Onsager's lower bound for U¹³⁺

The uranium ion U¹³⁺ has 79 electrons and a fixed nucleus, with H = Σᵢ(−½∇ᵢ² − 92/rᵢ) + W (continuum, nonrelativistic, atomic units), where W sums 1/rᵢⱼ over 3081 pairs. Bound its lowest energy E by replacing W with a one-electron potential.

Bounds are rounded outwards (lower ones down, upper ones up). Gaps and percentages come from the printed numbers.

The Hartree–Fock determinant [Xe] 4f¹⁴ 5d¹⁰ 6s ²S gives E ≤ −25623. Its repulsion, 8946, is a spherical Hartree energy of 9370 less X = 424 for exchange and self-interaction. Dropping W leaves hydrogenic shells with 2, 8, 18, 32 and 19 electrons, so E ≥ −92²(2/2 + 8/8 + 18/18 + 32/32 + 19/50) ≥ −37073.

Smear each electron into a unit cloud ∝ exp(−|x − xᵢ|²/s²). By Newton's theorem two clouds repel by at most 1/rᵢⱼ, and the 79 clouds minus any screening charge σ have positive Coulomb energy, a square that we drop. If σ is a sum of Gaussians with charges q and radii a,

W ≥ Σᵢu(rᵢ) − D,  u(r) = Σq erf(r/√(a² + s²))/r − 1/(√(2π)s),  D = ΣΣqq′/√(π(a² + a′²)).

The electrons are now independent, so E is at least the sum of the 79 lowest levels of −½∇² − 92/r + u, less D. One Gaussian, with q = 63, a = 0.2 and s = 0.054, makes u = 63 erf(r/√0.042916)/r − 1/(0.054√(2π)) and D = 63²/(0.2√(2π)) ≤ 7917.01. Sturm counts bound the levels from below, per electron: 1s² −3897.19, 2s² −734.90, 2p⁶ −731.38, 3s² −190.72, 3p⁶ −184.60, 3d¹⁰ −171.42, 4s² −66.21, 4p⁶ −61.87, 4d¹⁰ −52.58, 5s² −37.96, 4f¹⁴ −37.40, 5p⁶ −36.14, 5d¹⁰ −32.47, 5f −26.74, so E ≥ −19052.94 − 7917.01 ≥ −26970.

Mean radii run from 0.016 to 1.4, so let each electron take, at each r, the allowed s that makes u largest. Each row refits the parameters (the first four rows start from the later ones), and its gap is measured from −25623.

Gaussians in σ | total charge | allowed widths | E ≥ | gap | gap/X | seconds
1 | 63 | 0.054 | −26970 | 1347 | 3.18 | 0.8
5 | 78.77 | 0.043 | −26473 | 850 | 2.00 | 0.7
4 | 79.1 | 0.026, 0.087 | −26184 | 561 | 1.32 | 0.8
5 | 79.13 | 0.019, 0.046, 0.12 | −26112 | 489 | 1.15 | 0.9
1 | 60.7 | all | −26728 | 1105 | 2.61 | 0.4
2 | 73.4 | all | −26112 | 489 | 1.15 | 0.4
3 | 77.2 | all | −26048 | 425 | 1.00 | 1
4 | 78.6 | all | −26035 | 412 | 0.972 | 2
5 | 78.7 | all | −26033 | 410 | 0.967 | 2

Of the first row's gap, more Gaussians alone remove 37%, free widths alone 18%, and both 70%.

With the single width 0.043, (q, a) = (0.77, 0.043), (4.2, 0.052), (14.9, 0.098), (33.2, 0.26), (25.7, 0.66) gives D ≤ 8880.99 and, per electron, the lower bounds 1s² −3817.66, 2s² −683.83, 2p⁶ −672.95, 3s² −180.38, 3p⁶ −171.57, 3d¹⁰ −151.60, 4s² −56.01, 4p⁶ −51.57, 4d¹⁰ −42.41, 4f¹⁴ −29.17, 5s² −24.17, 5p⁶ −22.42, 5d¹⁰ −19.16, 6s −16.20, so E ≥ −17591.44 − 8880.99 ≥ −26473.

The last row's (q, a) = (1.6, 0.015), (4.9, 0.042), (14.4, 0.1), (34, 0.27), (23.8, 0.67) gives D ≤ 9287.04 (the unrounded sum of self-energies near 68.1, 228, 827, 1708, 337 and cross terms near 198, 257, 227, 64.1, 734, 688, 196, 1919, 571, 1264). At a few radii, with one term for each Gaussian and the smeared electron's self-energy last, adding the terms as rounded:

r | best s | u(r) | screened charge 92 − ru
0.01 | 0.011 | 88 + 125 + 161 + 142 + 40 − 36 = 520 | 86.8
0.03 | 0.017 | 50 + 106 + 156 + 141 + 40 − 23 = 470 | 77.9
0.1 | 0.036 | 16.0 + 48.5 + 117.6 + 134.8 + 39.7 − 11.1 = 345.5 | 57.5
0.3 | 0.085 | 5.3 + 16.3 + 47.9 + 98.2 + 37.3 − 4.7 = 200.3 | 31.9
1 | 0.32 | 1.60 + 4.90 + 14.40 + 33.98 + 22.45 − 1.25 = 76.08 | 15.9
3 | 1.2 | 0.53 + 1.63 + 4.80 + 11.33 + 7.92 − 0.33 = 25.88 | 14.4

Its lowest levels, beside those of the bare nucleus:

subshell | electrons | −92²/2n² | level ≥ | running sum
1s | 2 | −4232 | −3728.04 | −7456.08
2s | 2 | −1058 | −658.09 | −8772.26
2p | 6 | −1058 | −638.77 | −12604.88
3s | 2 | −470 | −173.80 | −12952.48
3p | 6 | −470 | −163.96 | −13936.24
3d | 10 | −470 | −145.07 | −15386.94
4s | 2 | −265 | −50.62 | −15488.18
4p | 6 | −265 | −45.99 | −15764.12
4d | 10 | −265 | −37.22 | −16136.32
4f | 14 | −265 | −25.05 | −16487.02
5s | 2 | −169 | −17.43 | −16521.88
5p | 6 | −169 | −15.56 | −16615.24
5d | 10 | −169 | −12.22 | −16737.44
6s | 1 | −118 | −8.21 | −16745.65

So E ≥ −16745.65 − 9287.04 ≥ −26033, and the gap of 410 is 1.6% of the upper bound's size and 4.6% of the repulsion. Deleting each Gaussian in turn, without refitting, costs 65, 294, 1189, 2213 and 378.

Evaluating each step in the determinant splits the gap (uncertified):

source | first row | last row
smearing | 552 | 177
square: clouds about their mean | 320 | 228
square: that mean minus σ | 388 | 2
the rest: orbital relaxation, mesh and rounding | 87 | 3

The hole energy, u minus the potential of σ, stands in for exchange. Per electron:

orbital | ⟨r⟩ | s there | exchange | hole energy | ratio
1s | 0.016 | 0.013 | −32.4 | −49.9 | 1.5
2s | 0.069 | 0.028 | −13.6 | −23.6 | 1.7
2p | 0.058 | 0.025 | −13.5 | −26.1 | 1.9
3s | 0.17 | 0.054 | −6.99 | −12.6 | 1.8
3p | 0.16 | 0.051 | −6.86 | −13.3 | 1.9
3d | 0.14 | 0.046 | −6.71 | −14.1 | 2.1
4s | 0.36 | 0.099 | −3.79 | −6.89 | 1.8
4p | 0.36 | 0.099 | −3.64 | −6.98 | 1.9
4d | 0.36 | 0.099 | −3.37 | −6.98 | 2.1
4f | 0.35 | 0.097 | −2.94 | −6.82 | 2.3
5s | 0.75 | 0.23 | −1.67 | −3.22 | 1.9
5p | 0.78 | 0.24 | −1.52 | −3.12 | 2.1
5d | 0.85 | 0.26 | −1.20 | −2.83 | 2.4
6s | 1.4 | 0.50 | −0.499 | −1.42 | 2.8

Summed over the determinant's electrons, hole energies overshoot exchange by 35, 96, 124, 117, 29 and 0.92 in shells n = 1, 2, 3, 4, 5 and 6. The gap is 54 times the 6s orbital's binding energy, 7.57, far too coarse for ionization energies.